An acceptor in a spherical valence band without spin–orbit coupling under uniaxial strain

The Luttinger parameters are γ₁ = 1 and γ₂ = γ₃ = 0.2. With spin-1 matrices J, in effective atomic units, H = 0.9p² − 0.6(p·J)² − 0.25J_z² − 1/r. Enclose E, the lowest level with F_z = L_z + J_z = 1 and odd parity, in the 3D continuum.

Bounds are rounded outwards (lower ones down, upper ones up). Gaps and percentages come from the printed numbers.

The bands' inverse masses are 0.6 and 1.8. At p = 0 the states J_z = 1, 0, −1 have energies −0.25, 0 and −0.25, so the lowest edge is E₀ = −0.25. The kinetic energy is ½p·Gp for a 9×9 matrix G, whose symmetric choice has eigenvalues 0 (×3), 1.2 (×5) and 3. The momenta commute, so 0.6iε_abc J_c can be added to G_ab for free, which makes them 0.6 (×8) and 4.2.

The kinetic energy is at least 0.3p², and the sector's lowest Coulomb level has n = 2, so E ≥ −1/(2·0.6·2²) − 0.25 ≥ −0.4584. From above, the trial function r e^(−λr) with nℓ, m, spin = 2p, 0, 1 has ⟨H⟩ = 0.42λ² − 0.5λ − 0.25, and λ = 0.6 gives E ≤ −0.3988.

To prove E ≥ ε, show that H − ε has no negative eigenvalue. For a share t of the kinetic energy, write H − ε = [t(p² + λ²)/2 − 1/r] + W. The bracket is diagonal in the Sturmians, which are Coulomb functions with the common exponent λ and ⟨1/r⟩ = 1. Its entries are tλn − 1, with n = radial nodes + ℓ + 1, so only the first few are negative. W is a sum of squares ‖Xψ‖². Projecting each Xψ on a few Sturmians can only lower it, and leaves a finite matrix (Bazley–Fox).

Take t = 0.59, λ = 0.85 and ε = −0.4632, so that W = ½p·(G − 0.59)p + diag(0.0000625, 0.2500625, 0.0000625). Drop the last term, which is positive. Let c₁ to c₉ be ψ's coefficients on (nℓ, m, spin) = (2p, 1, 0), (2p, 0, 1), (3p, 1, 0), (3p, 0, 1), (4p, 1, 0), (4p, 0, 1), (4f, 2, −1), (4f, 1, 0), (4f, 0, 1). The bracket is nonnegative on all others, and on these it gives
  0.003c₁² + 0.003c₂² + 0.5045c₃² + 0.5045c₄² + 1.006c₅² + 1.006c₆² + 1.006c₇² + 1.006c₈² + 1.006c₉².
Projected on n ≤ 3, the term in p·(G − t)p adds
  0.1776(c₁ + (45/47)c₂ + 0.007979c₃ − 0.3112c₅ − (9√10/94)c₆ + (45√3/47)c₇ − (18√15/47)c₈ + (27√10/94)c₉)²
  + 0.01479(c₂ − 0.09171c₃ + 0.09579c₄ − 0.05800c₅ − 0.2556c₆ + (45√3/92)c₇ − (9√15/46)c₈ + 0.4640c₉)²
  + 0.004114(c₃ + (3/95)c₄ + (√10/5)c₅ + 0.01997c₆ − (16√3/95)c₇ + 0.2609c₈ − 0.1598c₉)²
  + 0.004110(c₄ + (√10/5)c₆ − (8√3/49)c₇ + 0.2529c₈ − 0.1549c₉)²
  + 0.002125(c₅)²
  + 0.002125(c₆)²
  + 0.01678(c₇ − (32√5/129)c₈ + (8√30/129)c₉)²
  + 0.009538(c₈ − 0.2031c₉)²
  + 0.007168(c₉)².
The sum has the diagonal 0.181, 0.181, 0.509, 0.509, 1.03, 1.03, 1.52, 1.42, 1.17. Eliminating c₉ down to c₁ gives the pivots 1.17, 1.37, 1.34, 1.02, 1.02, 0.509, 0.509, 0.092, 0.020. With no negative pivots, E ≥ −0.4632.

Now every square is projected on n ≤ N + 1 and ℓ ≤ max ℓ + 1. The upper bound is Rayleigh–Ritz's on n ≤ N, with its own λ, and both are checked in interval arithmetic.
N | max ℓ | functions | λ | t | lower | upper | gap/binding | seconds, given λ
2 | 1 | 2 | 0.8 | 0.57 | −0.4341 | −0.407 | 0.15 | 0.04
3 | 2 | 4 | 0.75 | 0.598 | −0.4302 | −0.412 | 0.10 | 0.04
4 | 3 | 9 | 0.75 | 0.598 | −0.42923 | −0.4277 | 0.0086 | 0.04
6 | 5 | 22 | 0.75 | 0.598 | −0.428986 | −0.428874 | 6.3e-4 | 0.05
8 | 6 | 38 | 0.75 | 0.598 | −0.428950 | −0.4289266 | 1.3e-4 | 0.05
11 | 7 | 74 | 0.75 | 0.598 | −0.4289378 | −0.42893255 | 2.9e-5 | 0.06
15 | 8 | 118 | 0.75 | 0.598 | −0.4289346 | −0.42893336 | 6.9e-6 | 0.1
21 | 9 | 220 | 0.75 | 0.598 | −0.42893373 | −0.428933477 | 1.4e-6 | 0.2
29 | 11 | 386 | 0.75 | 0.598 | −0.428933540 | −0.428933484 | 3.1e-7 | 0.4
The binding energy obeys 0.178933484 ≤ E₀ − E ≤ 0.178933540, and relative gaps use its lower end. The earlier lower bounds fall short of the best upper one by 16% (heaviest mass) and 19% (the worked projection).

Keeping only the lowest angular momenta, at N = 11 and the same λ, with t searched afresh:
max ℓ | its weight in ψ at N = 29 (uncertified) | lower | upper
1 | 0.9537 | −0.4330 | −0.412
3 | 0.0459 | −0.428974 | −0.42879
5 | 3.3e-4 | −0.4289380 | −0.4289316

The best Ritz function's moments (uncertified), with the first trial's in brackets, are ⟨1/r⟩ ≈ 0.370 (0.300), ⟨r⟩ ≈ 3.44 (4.17), ⟨p²⟩ ≈ 0.578 (0.360), ⟨J_z⟩ ≈ 0.911 (1.00) and ⟨J_z²⟩ ≈ 0.976 (1.00).

Other levels, bounded the same way:
sector | level | lower | upper | level − E ≥ | ≤
F_z = 1, even | 1 | −0.87933 | −0.87928 | −0.45040 | −0.45034
F_z = 0, even | 1 | −0.64923 | −0.64915 | −0.22030 | −0.22021
F_z = 0, odd | 1 | −0.45834 | −0.45833 | −0.02941 | −0.02939

Varying the coefficient of J_z²:
coefficient of J_z² | E₀ | binding at least | at most
0 | 0 | 0.20833 | 0.20834
−0.125 | −0.125 | 0.18370 | 0.18371
−0.25 | −0.25 | 0.17893 | 0.17894
−0.5 | −0.5 | 0.17538 | 0.17539
−1 | −1 | 0.17281 | 0.17282